Energy bounds for the spin-1 Heisenberg chain with Fibonacci bonds

An infinite chain has spins Sₙ of length 1 (ħ = 1). A bond of type A adds 0.75 Sₙ·Sₙ₊₁ to H, and one of type B adds Sₙ·Sₙ₊₁. The letters are those of the infinite word that A → AB, B → A generates. Bound the ground-state energy per site, e.

Bounds are rounded outwards (lower ones down, upper ones up). Gaps come from the printed bounds.

The word begins ABAABABAABAABABAABABAABA. The letter counts transform by [[1, 1], [1, 0]], with leading eigenvalue (1 + √5)/2, so A and B have frequencies (−1 + √5)/2 and (3 − √5)/2. Counting longer words in the substituted ones gives theirs likewise. Share each term equally among the windows of three spins that hold it. H is the sum of the windows' operators, so e is at least the mean of their lowest levels.

bonds | frequency | operator | lowest level
AA | −2 + √5 | 0.375 S₁·S₂ + 0.375 S₂·S₃ | −1.125
AB | (3 − √5)/2 | 0.375 S₁·S₂ + 0.5 S₂·S₃ | −1.3200
BA | (3 − √5)/2 | 0.5 S₁·S₂ + 0.375 S₂·S₃ | −1.3200

So e ≥ −1.2740.

On five spins equal shares give −1.2380. Shares may depend on the word, if they still add up along the chain. These optimized and rounded ones do better:

bonds | frequency | operator | lowest level
AABA | −2 + √5 | 0.1 S₁·S₂ + 0.2 S₂·S₃ + 0.3 S₃·S₄ + 0.15 S₄·S₅ | −1.0805
ABAA | −2 + √5 | 0.15 S₁·S₂ + 0.3 S₂·S₃ + 0.2 S₃·S₄ + 0.1 S₄·S₅ | −1.0805
ABAB | (7 − 3√5)/2 | 0.15 S₁·S₂ + 0.35 S₂·S₃ + 0.2 S₃·S₄ + 0.15 S₄·S₅ | −1.2346
BAAB | −2 + √5 | 0.2 S₁·S₂ + 0.3 S₂·S₃ + 0.3 S₃·S₄ + 0.2 S₄·S₅ | −1.4396
BABA | (7 − 3√5)/2 | 0.15 S₁·S₂ + 0.25 S₂·S₃ + 0.35 S₃·S₄ + 0.15 S₄·S₅ | −1.2983

So e ≥ −1.2196.

From above, cut the chain into blocks in symmetrized ground states, so that cut bonds average to zero. For example, open blocks have ground energies −1.500 for A, −2.000 for B, −3.928 for AAB, −3.792 for ABA and −4.382 for BAB. Optimized cuts give e ≤ −0.854 for blocks of up to 2 spins, −0.997 for 4, −1.051 for 6, −1.092 for 8 and −1.106 for 10. With up to six, the main blocks are ABAAB (33% of the spins), BAABA (21%) and BAB (14%). After 15 substitutions A and B become blocks of 1597 and 987 spins that tile the chain with the frequencies of A and B. On them, matrix-product states of bond dimension 16 have energies of at most −1897.03 and −1172.36, so the mean energy over the mean length gives e ≤ −1.187.

In the optimized lower bounds below, each window may pass to the next any operator on their common spins, which can beat the shares printed above. A gap is the distance to −1.187, as a fraction of |e| ≈ 1.187.

spins | words | equal shares | gap | optimized | gap | time
3 | 3 | −1.2740 | 7.3% | −1.2740 | 7.3% | 0.1 s
4 | 4 | −1.315 | 11% | −1.271 | 7.1% | 0.2 s
5 | 5 | −1.2380 | 4.3% | −1.219 | 2.7% | 0.6 s
6 | 6 | −1.252 | 5.5% | −1.216 | 2.4% | 3 s

Hence −1.216 ≤ e ≤ −1.187. The lower bound comes from the optimized windows of six spins in this table, by a separate certificate that is not printed.